Moment hierarchy for a compass-type model on an eight-coordinated hexagonal net, K = (0.6, 1)

Spins 1/2 with Pauli matrices σ = (X, Y, Z) sit on an infinite eight-coordinated hexagonal net. Its 3D cell has three sites (A1 to A3), and A2(−1,0,0) is A2 shifted by (−1,0,0) cells. Each cell's twelve bonds form two symmetry classes:
class 1, K₁ = 0.6: x-bonds A1–A2(−1,0,0), A1–A3(0,1,0), A2–A3(1,1,0); y-bonds A1–A2, A1–A3, A2–A3 (making sheets)
class 2, K₂ = 1: z-bonds A1–A2(0,1,1), A1–A2(0,1,−1), A1–A3(1,1,1), A1–A3(1,1,−1), A2–A3(1,0,1), A2–A3(1,0,−1) (making one-dimensional strands)
H = Σ K σᵞᵢσᵞⱼ counts each bond once. Here γ is the bond's own axis. Bound the ground-state energy per site, e.

Bounds and proved ranges are rounded outwards (lower ends down, upper ends up), and a tiny safety margin can shift even round values. Gaps and percentages come from the printed numbers.

Let k₁, k₂ be the means of ⟨σᵞσᵞ⟩ over each class. Then e = 1.2 k₁ + 2k₂. A symmetry that permutes the bonds' axes permutes X, Y and Z with them, by a rotation that includes time reversal if the permutation is odd. Squares give a first bound. Products are symmetrized, so that anticommuting strings cancel, and a string outside H is bounded by ±1.
Call A1 site 0 and A2(−1,0,0), A3(0,1,0), A2, A3, A2(0,1,1), A2(0,1,−1), A3(1,1,1), A3(1,1,−1) sites 1 to 8, with T₁ = X₀X₁+X₀X₂+Y₀Y₃+Y₀Y₄ and T₂ = Z₀Z₅+Z₀Z₆+Z₀Z₇+Z₀Z₈. For V = 4.1 + 0.6 T₁ + T₂,
  0 ≤ V² = 16.81 + 4.92 T₁ + 8.2 T₂ + 0.36 T₁² + 1.2 T₁T₂ + T₂².
On average T₁ = 4k₁, T₂ = 4k₂, T₁² = 4 + 4k₁, T₁T₂ = 0 and T₂² ≤ 16, so 21.12 k₁ + 32.8 k₂ ≥ −34.25.
Multiplying by 5/88 gives e ≥ −1.94603 + R, with the remainder R = 0.13637 k₂ (rounded away from zero). Since k₂ ≥ −1, R ≥ −0.13637. So e ≥ −2.0824.

Any state bounds e from above. These repeat a unit along the given cell vectors, perhaps with commuting or disjoint gates on top, so that interval arithmetic can evaluate them on the infinite lattice.
optimized unit | repeated by | e ≤
six unentangled spins | (1,0,0) (0,1,0) (0,0,2) | −2 + 10⁻⁶
six spins with 24 commuting gates exp(−iθSᶻSᶻ), one a bond, in local axes | (1,0,0) (0,1,0) (0,0,2) | −2.0415
one 12-site cluster | (1,1,−3) (1,0,0) (0,1,1) | −2 + 10⁻⁶
one 12-site cluster joined by three 4-site gates | (1,1,−2) (1,0,1) (0,1,1) | −2.0140

The matrix ⟨P†Q⟩ over any list of operators is positive semidefinite in every state. A ground state averaged over symmetries keeps its energy, so entries can be equated under translations and 12 point operations, and many vanish or coincide by spin symmetries and time reversal. Optimizing over the remaining entries, or moments, is a semidefinite program, whose dual certificate is verified in interval arithmetic. The list is centred on A1, with 1 included, and reach is the sum of an operator's sites' distances from the centre, in bonds. For example, with A1, A2(−1,0,0), A2, A2(0,1,1) as sites 0 to 3, the matrix's real part includes
P \ Q | X₀ | X₁ | iY₀Z₃ | iZ₀Y₂
X₀ | 1 | k₁ | −k₂ | k₁
X₁ | k₁ | 1 | 0 | 0
iY₀Z₃ | −k₂ | 0 | 1 | 0
iZ₀Y₂ | k₁ | 0 | 0 | 1

rung | operators added (how many) | moments | e ≥ | relative gap to −2.0415 | uncertified k₁, k₂ | seconds
1 | X, Y, Z to reach 1 (27); H's own bond strings to reach 1 (8) | 5 | −2.0775 | 1.8% | −0.12, −0.97 | <0.1
2 | X, Y, Z to reach 3 (459); H's own bond strings to reach 4 (98) | 382 | −2.0775 | 1.8% | −0.12, −0.97 | 0.2
3 | other Pauli strings on bonds to reach 5 (2480) | 534 | −2.0463 | 0.24% | −0.07, −0.98 | 0.6
4 | products of spins two steps apart to reach 2 (612) | 1338 | −2.0455 | 0.20% | −0.07, −0.98 | 2
5 | three-spin products to reach 2 (756) | 1391 | −2.0424 | 0.044% | −0.07, −0.98 | 2
6 | H's own bond strings to reach 6 (420); other Pauli strings on bonds to reach 6 (3360); products of spins two steps apart to reach 3 (1260); three-spin products to reach 3 (2160) | 3467 | −2.0421 | 0.029% | −0.07, −0.98 | 44
Three-spin products live on connected triples.

Starting from rung 5's −2.0424, each group of operators is either dropped or extended by one shell, and the extensions' gains were used to choose rung 6:
operators | e ≥ if dropped | next reach (how many) | moments | e ≥ if extended
X, Y, Z | −2.0430 | not run | – | –
H's own bond strings | −2.0425 | 5 (310) | 2462 | −2.0422
other Pauli strings on bonds | −2.0430 | 6 (3360) | 1436 | −2.0424
products of spins two steps apart | −2.0425 | 3 (1260) | 1719 | −2.0424
three-spin products | −2.0455 | 3 (2160) | 1486 | −2.0421

Rung 6 raises the −2.0824 worked out above to −2.0421, with a separate certificate that isn't printed. So −2.0421 ≤ e ≤ −2.0415. Minimizing and maximizing a mean under rung 5 and e ≤ −2.0415 bounds it too.
symmetry-averaged mean | rung 6, uncertified | best trial state | proved range
k₁ | −0.068 | −0.066 | −0.078 to −0.059
k₂ | −0.980 | −0.981 | −0.986 to −0.973

At other values of K₁, rung 5 and a state with commuting gates, its repeating unit and angles chosen afresh for each row, give these bounds, beside the rung's uncertified means:
K₁ | e ≥ | e ≤ | relative gap | k₁ | k₂
0 | −2.0001 | −1.9999 | 0.010% | 0.00 | −1.00
0.2 | −2.0049 | −2.0048 | 0.0050% | −0.02 | −1.00
0.4 | −2.0192 | −2.0189 | 0.015% | −0.05 | −0.99
0.8 | −2.0740 | −2.0718 | 0.11% | −0.09 | −0.97
1 | −2.1137 | −2.1091 | 0.22% | −0.11 | −0.95
1.4 | −2.2155 | −2.2020 | 0.61% | −0.14 | −0.91